The magnetization curve of the spin-(1, ½, ½) Heisenberg distorted diamond chain

Each cell n ∈ ℤ has spins aₙ, bₙ and cₙ of lengths 1, ½ and ½ (ħ = 1), and

H = H₀ − h Sᶻ_total, with H₀ = Σₙ [aₙ·bₙ + cₙ·aₙ₊₁ + 0.75 bₙ·cₙ + 0.5 (aₙ·cₙ + bₙ·aₙ₊₁)].

Bound M, the ground state's Sᶻ per cell, for h ≥ 0.

Bounds on energies, M and h are rounded outwards (lower ones down, upper ones up). Widths come from the printed bounds.

Let e(h) be the ground-state energy per cell. At h = 0.5, the translates of

K = 0.7 a₂·b₂ + 0.3 a₃·b₃ + 0.3 c₁·a₂ + 0.7 c₂·a₃ + 0.75 b₂·c₂ + 0.5 a₂·c₂ + 0.5 b₂·a₃ − 0.25 aᶻ₂ − 0.25 aᶻ₃ − 0.3 bᶻ₂ − 0.2 bᶻ₃ − 0.2 cᶻ₁ − 0.3 cᶻ₂

add up to H. The lowest sectors of K begin at −1.680 for total Sᶻ = −1 (30 states), −2.170 for 0 (36), −2.122 for 1 (30) and −1.894 for 2 (17). So e(0.5) ≥ −2.170.

Below, L ≤ e comes in the same way from clusters of up to eight spins, with the best added operator that cancels between translates. These are separate certificates, which are not printed, and L(0.5) = −2.103 improves on the bound from K. A matrix-product state with ⟨H₀⟩ ≤ ε and magnetization m (both rounded safely) gives e ≤ U = ε − hm, rounded up. Reversing all spins shows that M ≥ 0 for h > 0. A ground state at h is a trial state at h′, so (h′ − h)M ≤ U(h) − L(h′), and the best h′ on each side gives the last column. A cluster certificate proves M = 2 for h > 3.001.

h | ε | m | U | L | proved M
0 | −2.0858 | 0 | −2.0858 | −2.103 | within ±0.035
0.25 | −2.0858 | 0 | −2.0858 | −2.103 | 0 to 0.069
0.5 | −2.0858 | 0 | −2.0858 | −2.103 | 0 to 0.19
0.75 | −1.9482 | 0.2098 | −2.1055 | −2.132 | 0.01 to 0.44
1 | −1.7905 | 0.391 | −2.1815 | −2.215 | 0.19 to 0.61
1.25 | −1.6041 | 0.5566 | −2.2998 | −2.334 | 0.33 to 0.77
1.5 | −1.3686 | 0.7277 | −2.4601 | −2.492 | 0.50 to 0.93
1.75 | −1.0222 | 0.9395 | −2.6663 | −2.691 | 0.69 to 1.09
2 | −0.9154 | 1 | −2.9154 | −2.937 | 0.89 to 1.19
2.25 | −0.4878 | 1.199 | −3.1855 | −3.211 | 0.99 to 1.40
2.5 | −0.0347 | 1.3899 | −3.5094 | −3.535 | 1.19 to 1.59
2.75 | 0.4809 | 1.5861 | −3.8808 | −3.905 | 1.38 to 1.73
3 | 1.68751 | 2 | −4.31249 | −4.31251 | 1.62 to 2
3.25 | 1.6875 | 2 | −4.8125 | −4.8125 | 2

The trial energy −2.0858 exceeds L(0.75) by at most 0.0462, so M ≤ 0.0462/(0.75 − h) below 0.75. For 0 < h ≤ 0.375, this keeps M within 0 to 0.13. The trial state at h = 0 has, averaged over n, ⟨aₙ·bₙ⟩ = −0.947, ⟨cₙ·aₙ₊₁⟩ = −0.947, ⟨bₙ·cₙ⟩ = 0.141, ⟨aₙ·cₙ⟩ = −0.297 and ⟨bₙ·aₙ₊₁⟩ = −0.297.

At h = 0.25, the rows 0 and 0.5 give (−2.103 + 2.0858)/0.25 ≤ M ≤ (−2.0858 + 2.103)/0.25. That interval depends on the cluster (a run of sites in the order a₁, b₁, c₁, a₂, …) as follows. The row c₁…b₃ beats the −2.170 of K on the same cluster, because K has only simple weights and no other added operator.

best of up to three clusters of each length, by the sum of both L | L(0) | L(0.5) | M(0.25) | width, as a part of saturation | time
a₁…a₂ | −2.196 | −2.35 | 0 to 1.06 | 53% | 0.08 s
a₁…b₂ | −2.164 | −2.201 | 0 to 0.47 | 24% | 0.1 s
c₁…b₃ | −2.164 | −2.165 | 0 to 0.32 | 16% | 0.2 s
a₁…a₃ | −2.109 | −2.115 | 0 to 0.12 | 6.0% | 0.6 s
first table (up to 8 spins) | −2.103 | −2.103 | 0 to 0.069 | 3.5% | 4 s

The rounded table can't prove an exactly flat plateau, but it limits how wide one can be. A state of magnetization M has ⟨H₀⟩ ≥ L + hM for every row of the first table. To be a ground state it must lie at or below every trial energy, which is possible only between the fields listed here for chosen values of M.

M | ⟨H₀⟩ ≥ | lowest h | highest h
0 | −2.103 | 0 | (−1.9482 + 2.103)/0.2098 ≤ 0.74
1 | −0.937 | (−0.937 + 1.3686)/(1 − 0.7277) ≥ 1.58 | (−0.4878 + 0.937)/(1.199 − 1) ≤ 2.26